Building the Kantorovich potential of five electrons on 13 sites of a simple cubic lattice

A finite lattice model has five electrons, at most one per site. The sites are A (0,2,0), B (1,2,0), C (2,0,1), D (0,1,1), E (1,1,1), F (2,1,1), G (0,2,1), H (1,2,1), J (2,2,1), K (0,3,1), L (2,1,2), M (1,2,2), P (2,1,3). The Coulomb pair energy 60/r is rounded to w = 60, 42, 35, 30, 27, 24, 21, 20, 18, 17, 17, 16 at squared distances r² = 1, 2, 3, 4, 5, 6, 8, 9, 11, 12, 13, 14. The mean occupations are ρ = A 0.2, B 0.4, C 0.15, D 0.4, E 0.75, F 0.45, G 0.4, H 0.75, J 0.5, K 0.15, L 0.3, M 0.5, P 0.05. A plan is a mixture of configurations (lists of occupied sites) with these means, and V is the least mean repulsion of any plan. No quantum state with these occupations has less.

The pair energies are
   B  C  D  E  F  G  H  J  K  L  M  P
A 60 20 42 35 24 60 42 27 42 20 27 16
B    24 35 42 35 42 60 42 35 24 30 18
C       27 42 60 21 27 30 17 42 24 27
D          60 30 60 42 27 30 27 35 21
E             60 42 60 42 27 42 42 27
F                27 42 60 21 60 35 30
G                   60 30 60 24 42 20
H                      60 42 35 60 24
J                         27 42 42 27
K                            20 35 17
L                               42 60
M                                  35

Given any potential u on the sites, call a configuration's repulsion minus its sum of u its net energy. If c is the lowest of the 1287 net energies, averaging gives V ≥ c + Σ u_i ρ_i. Start from u = 0. The lowest configurations are ACJKP, CDJKP, so V ≥ c = 20 + 27 + 42 + 16 + 30 + 17 + 27 + 27 + 27 + 17 = 250.

If every lowest configuration has at most k electrons in a set S, but ρ(S) > k, raising u on S by δ gains δ(ρ(S) − k), until a fuller configuration ties. Each step scans many sets for an S with a large gain. It lists the configurations that are lowest, then one that ties with them soonest and its present net energy.
1. S = DEFGHJM has ρ = 3.75 but gets at most 2 from ACJKP, CDJKP. DFKMP has 3 there, at 289, so δ = 39. Now u = (0, 0, 0, 39, 39, 39, 39, 39, 39, 0, 0, 39, 0), c = 172, V ≥ 318.25.
2. S = ABEGHKLM has ρ = 3.45 but gets at most 2 from CDJKP, DFKMP. EGJMP has 3 there, at 349 − 39 − 39 − 39 − 39 = 193, so δ = 21. Now u = (21, 21, 0, 39, 60, 39, 60, 60, 39, 21, 21, 60, 0), c = 130, V ≥ 348.7.
3. S = BEFHJL has ρ = 3.15 but gets at most 2 from DFKMP, EGJMP. BEGLM has 3 there, at 372 − 21 − 60 − 60 − 21 − 60 = 150, so δ = 20. Now u = (21, 41, 0, 39, 80, 59, 60, 80, 59, 21, 41, 60, 0), c = 90, V ≥ 371.7.
4. S = ABCDEH has ρ = 2.65 but gets at most 2 from BEGLM, EGJLM, EGJMP. BCEGM has 3 there, at 351 − 41 − 80 − 60 − 60 = 110, so δ = 20. Now u = (41, 61, 20, 59, 100, 59, 60, 100, 59, 21, 41, 60, 0), c = 50, V ≥ 384.7.
5. S = DEFGHJKM has ρ = 3.9 but gets 3 from BCEGM, BEGLM. BEGJM has 4 there, at 396 − 61 − 100 − 60 − 59 − 60 = 56, so δ = 6. Now u = (41, 61, 20, 65, 106, 65, 66, 106, 65, 27, 41, 66, 0), c = 32, V ≥ 390.1.
6. S = EFHJ has ρ = 2.45 but gets at most 2 from BCEGM, BEGJM, BEGLM. AEFHP has 3 there, at 360 − 41 − 106 − 65 − 106 = 42, so δ = 10. Now u = (41, 61, 20, 65, 116, 75, 66, 116, 75, 27, 41, 66, 0), c = 12, V ≥ 394.6.
7. S = CDHL has ρ = 1.6 but gets at most 1 from AEFHP, AEHJP, BEGJM. DEFHK has 2 there, at 414 − 65 − 116 − 75 − 116 − 27 = 15, so δ = 3. Now u = (41, 61, 23, 68, 116, 75, 66, 119, 75, 27, 44, 66, 0), c = 9, V ≥ 396.4.
8. S = BCGHM has ρ = 2.2 but gets 1 from AEFHP, AEHJP, DEFHK. ACEJM has 2 there, at 331 − 41 − 23 − 116 − 75 − 66 = 10, so δ = 1. Now u = (41, 62, 24, 68, 116, 75, 67, 120, 75, 27, 44, 67, 0), c = 8, V ≥ 397.6.
9. S = BCFHJKLM has ρ = 3.2 but gets at most 3 from ACEJM, ADFHM, AEFHM, AEFHP, AEHJP, BEGJL, CEGJM, DEFHK. BDFHM has 4 there, at 404 − 62 − 68 − 75 − 120 − 67 = 12, so δ = 4. Now u = (41, 66, 28, 68, 116, 79, 67, 124, 79, 31, 48, 71, 0), c = −4, V ≥ 398.4.
10. S = GH has ρ = 1.15 but gets at most 1 from ACEJM, ADFHM, AEFHM, BDFHM, BEGJL, CEGJM, CEHJK, DEFHK. CEGHJ has 2 there, at 414 − 28 − 116 − 67 − 124 − 79 = 0, so δ = 4. Now u = (41, 66, 28, 68, 116, 79, 71, 128, 79, 31, 48, 71, 0), c = −8, V ≥ 399.
11. S = DEGHLMP has ρ = 3.15 but gets at most 3 from ADFHM, AEFHM, BDFHM, BEGJL, CEGHJ, CEGJM, CEHJK, DEFHK. DEHKL has 4 there, at 385 − 68 − 116 − 128 − 31 − 48 = −6, so δ = 2. Now u = (41, 66, 28, 70, 118, 79, 73, 130, 79, 31, 50, 73, 2), c = −14, V ≥ 399.3.
12. S = HJLMP has ρ = 2.1 but gets at most 2 from ADFHM, AEFHM, BDFHM, BEGJL, CEGHJ, CEGJM, DEFHK, DEHKL. AEHJL has 3 there, at 405 − 41 − 118 − 130 − 79 − 50 = −13, so δ = 1. Now u = (41, 66, 28, 70, 118, 79, 73, 131, 80, 31, 51, 74, 3), c = −16, V ≥ 399.4.
13. S = DEFJP has ρ = 2.15 but gets 2 from ADFHM, AEFHM, AEHJL, BDFHM, BEGJL, CEGHJ, CEGJM, DEHKL, EGHJL. DEFHK has 3 there, at 414 − 70 − 118 − 79 − 131 − 31 = −15, so δ = 1. Now u = (41, 66, 28, 71, 119, 80, 73, 131, 81, 31, 51, 74, 4), c = −18, V ≥ 399.55.
14. S = BEHJKMP has ρ = 3.1 but gets at most 3 from ADFHM, AEFHM, AEHJL, BDFHM, BEGJL, CEGHJ, CEGJM, DEFHK, DEHKL, DFHKP, EGHJL. BEGJM has 4 there, at 396 − 66 − 119 − 73 − 81 − 74 = −17, so δ = 1. Now u = (41, 67, 28, 71, 120, 80, 73, 132, 82, 32, 51, 75, 5), c = −21, V ≥ 399.65.

No set is short now, yet the lowest configurations still can't be mixed into ρ. Maximizing over all potentials at once, a linear program, gives u = (40, 67.5, 28.5, 70.5, 121, 80.5, 72, 132.5, 82.5, 32, 51.5, 75.5, 6), c = −22.5 and V ≥ 399.675. Its lowest configurations do yield a plan, which attains that bound:
probability | configuration | repulsion | sum of u
0.225 | BDFHM | 35 + 35 + 60 + 30 + 30 + 42 + 35 + 42 + 35 + 60 = 404 | 426.5
0.125 | AEFHM | 35 + 24 + 42 + 27 + 60 + 60 + 42 + 42 + 35 + 60 = 427 | 449.5
0.1 | BEGJL | 42 + 42 + 42 + 24 + 42 + 42 + 42 + 30 + 24 + 42 = 372 | 394.5
0.075 | AEHJL | 35 + 42 + 27 + 20 + 60 + 42 + 42 + 60 + 35 + 42 = 405 | 427.5
0.075 | BEGJM | 42 + 42 + 42 + 30 + 42 + 42 + 42 + 30 + 42 + 42 = 396 | 418.5
0.075 | CEGHJ | 42 + 21 + 27 + 30 + 42 + 60 + 42 + 60 + 30 + 60 = 414 | 436.5
0.075 | CEGJM | 42 + 21 + 30 + 24 + 42 + 42 + 42 + 30 + 42 + 42 = 357 | 379.5
0.075 | DEFHK | 60 + 30 + 42 + 30 + 60 + 60 + 27 + 42 + 21 + 42 = 414 | 436.5
0.075 | EGHJL | 42 + 60 + 42 + 42 + 60 + 30 + 24 + 60 + 35 + 42 = 437 | 459.5
0.05 | DEHKL | 60 + 42 + 30 + 27 + 60 + 27 + 42 + 42 + 35 + 20 = 385 | 407.5
0.025 | DEHJP | 60 + 42 + 27 + 21 + 60 + 42 + 27 + 60 + 24 + 27 = 390 | 412.5
0.025 | DFHKP | 30 + 42 + 30 + 21 + 42 + 21 + 30 + 42 + 24 + 17 = 299 | 321.5
Hence V = 0.225·404 + 0.125·427 + 0.1·372 + 0.075·405 + 0.075·396 + 0.075·414 + 0.075·357 + 0.075·414 + 0.075·437 + 0.05·385 + 0.025·390 + 0.025·299 = 399.675, which is 81.91 below the mean field, Σ_{i<j} w_ij ρ_i ρ_j ≈ 481.58. Relative to that 81.91, the gap was 183% initially, 34% after step 3, 4.0% after step 7, 0.46% after step 11 and 0.031% after step 14.

A state with this density exceeds V by its mean net energy above c. The next configurations are AEHJP (0.5 above), EFHKP (0.5 above), EGHJP (0.5 above), DEHJK (1 above), DEHJL (1.5 above) and EHJKP (1.5 above). So any state with this density, quantum or classical, whose repulsion is at most 399.725 has at least 90% of its probability on the 14 lowest ones.